Nine neutrons in the 0i13/2 shell with pairing and a hexadecapole force: bounds on the lowest I = 7/2 level

Nine neutrons occupy one j = 13/2 orbit, a finite basis of 14 states, as in the simplest model of ¹⁹¹Pb on a ¹⁸²Pb core. In MeV,
H = −5 n₀ − 0.44 n₂ + 0.28 n₄ + 0.38 n₆ − 0.19 n₈ − 0.3 n₁₀ + 0.49 n₁₂,
where n_J counts the pairs of angular momentum J = 0, 2, …, 12. The pair energies are those of a hexadecapole–hexadecapole attraction, rounded, with a further 4 MeV of attraction for J = 0. Bound E, the lowest of the five levels with total spin I = 7/2.

Bounds are rounded outwards (lower ones down, upper ones up), and the certificate's collected terms down. Gaps and percentages come from the printed numbers.

⟨H⟩ depends only on the mean n_J ≥ 0, so minimizing it under any conditions that every state obeys bounds E from below. There are 9·8/2 = 36 pairs, so E ≥ 36·(−5) = −180. Written as a sum over pairs, I² fixes X = 6 n₂ + 20 n₄ + 42 n₆ + 72 n₈ + 110 n₁₀ + 156 n₁₂ at I(I + 1) + 9·7·j(j + 1) = 63/4 + 12285/4 = 3087. These sum rules give −71.37, at n₀ = 843/52 and n₁₂ ≈ 19.79.

The square of the rank-k multipole operator (k = 2, …, 13) can't be negative. Recoupled into pairs, it is G_k = 9 + 2 Σ R_k(J) n_J ≥ 0, with R_k(J) = −14{13/2 13/2 J; 13/2 13/2 k} (a 6j symbol). The five holes form pairs too. In a channel of w = 2J + 1 states, reordering the operators counts h_J = n_J + w(1 − 2·9/14) ≥ 0 of them, so n₀ ≥ 2/7, n₂ ≥ 10/7, n₄ ≥ 18/7, n₆ ≥ 26/7, n₈ ≥ 34/7, n₁₀ ≥ 6 and n₁₂ ≥ 50/7. With v particles unpaired (the seniority), the quasi-spin Casimir gives n₀ = (9 − v)(7 − v)/28. The levels divide into 1 with v = 3 and 4 with v = 5, so n₀ ≤ 6/7.

Of these 20 inequalities the minimum violates twelve. Each step imposes the violated one that raises the bound most. Only the closest runners-up are named, and bounds come from the unrounded minima.
1. Imposing n₀ ≤ 6/7 gives E ≥ −15.88, at n₀ = 6/7, n₂ ≈ 7.49 and n₁₀ ≈ 27.66. In its place, G₃ (which was −38) would give −30.53, G₁₃ (which was −23) would give −30.64 and G₁₁ (which was −23) would give −34.74.
2. Imposing n₁₂ ≥ 50/7 gives E ≥ −10.68, at n₀ = 6/7, n₂ ≈ 10.65, n₁₀ ≈ 17.35 and n₁₂ = 50/7. In its place, n₆ ≥ 26/7 would give −13.02, G₈ (which was −15) would give −13.39 and n₄ ≥ 18/7 would give −14.08.
3. Imposing n₆ ≥ 26/7 gives E ≥ −7.82, at n₀ = 6/7, n₂ ≈ 8.22, n₆ = 26/7, n₁₀ ≈ 16.07 and n₁₂ = 50/7. In its place, G₁₃ (which was −6.6) would give −8.42.
4. Imposing n₄ ≥ 18/7 gives E ≥ −6.01, at n₀ = 6/7, n₂ ≈ 5.99, n₄ = 18/7, n₆ = 26/7, n₁₀ ≈ 15.72 and n₁₂ = 50/7. In its place, G₈ (which was −8.4) would give −6.39.
5. G₃ = 9 − (48620 n₀ + 31603 n₂ + 2105 n₄ − 19994 n₆ − 16654 n₈ + 10725 n₁₀ + 17303 n₁₂)/24310 is −9.69 there. Imposing G₃ ≥ 0 gives E ≥ −4.93, at n₀ = 6/7, n₂ ≈ 3.53, n₄ = 18/7, n₆ = 26/7, n₈ ≈ 6.73, n₁₀ ≈ 11.45 and n₁₂ = 50/7. In its place, G₈ (which was −5.4) would give −5.10.
Now all 20 hold. For a certificate, subtract the conditions with rounded multipliers, collect terms, and give all 36 pairs the lowest coefficient:
H ≥ H − 4.48 (6/7 − n₀) − 0.801 h₁₂ − 0.567 h₆ − 0.578 h₄ − 0.112 G₃ − 0.000422 (X − 3087)
≥ 5.7684 − 0.2960 n₀ − 0.2970 n₂ − 0.2968 n₄ − 0.2969 n₆ − 0.2972 n₈ − 0.2971 n₁₀ − 0.2972 n₁₂
≥ 5.7684 − 36·0.2972 ≥ −4.94. The unrounded certificate, which isn't printed, proves the stronger −4.93.
Leaving out one group at a time, the linear program falls to −9.31 without seniority, to −7.29 without the hole pairs and to −5.10 without the odd-rank G_k, and can spare the even-rank G_k.

Trial states in this sector bound E from above. The one of seniority 3, with n_J ≈ 0.86, 2.02, 4.06, 4.96, 6.54, 9.24, 8.32, gives E ≤ −2.08. One of greatest G₂, with n_J ≈ 0.37, 2.94, 4.37, 4.73, 6.77, 7.11, 9.70, gives E ≤ 1.21. The best I = 7/2 vector in 93 determinants (50 ms), with n_J ≈ 0.79, 2.30, 3.58, 4.71, 7.07, 9.64, 7.91, gives E ≤ −2.51. The best vector's excess of 2.43 MeV over −4.94 comes from the certificate's terms (multiplier times value in the unrounded state), led by 0.801·0.770 for h₁₂ (25%), 0.578·1.01 for h₄ (24%), 0.567·0.994 for h₆ (23%), 0.112·2.95 for G₃ (14%) and 4.48·0.0692 for (6/7 − n₀) (13%). The other 1% is rounding and smaller terms.

For O of the form a†a†a† (T1) or a†a†a (T2), the three-body terms of O†O + OO† ≥ 0 cancel, which leaves 34 matrix conditions on the n_J, of size ≤ 7. Step 5 violates 13, above all T2 at rank 5/2. That one implies 29 n₀ − 5 n₂ + 140 n₄ − 7 n₆ + 70 n₈ − 76 n₁₀ − 4 n₁₂ ≥ 0, where step 5 has −86, and this cut alone gives −4.81. With all 34, a minimum (uncertified) has n_J ≈ 0.86, 3.04, 2.69, 3.80, 7.65, 10.82, 7.14.
conditions | E ≥ | gap | time
sum rules | −71.37 | 1866% | <1 ms
linear program | −4.93 | 66% | 1 ms
+ T1 | −4.93 | 66% | 20 ms
+ T2 | −4.63 | 57% | 40 ms
Gaps to the upper bound are shares of the 3.69 MeV of binding below 1.18, the mean energy of all states. So −4.63 ≤ E ≤ −2.51 MeV, with the lower bound from the T2 row, whose own certificate isn't printed.

Adding ⟨H⟩ ≤ −2.51 and extremizing each n_J encloses its mean in the true lowest state.
J | linear program | + T1, T2
0 | 0.34 to 0.86 | 0.46 to 0.86
2 | 1.42 to 4.33 | 1.66 to 3.61
4 | 2.57 to 5.62 | 2.57 to 4.54
6 | 3.71 to 6.89 | 3.71 to 6.12
8 | 4.85 to 11.65 | 5.62 to 9.44
10 | 6.82 to 12.32 | 7.54 to 11.45
12 | 7.14 to 9.78 | 7.14 to 9.15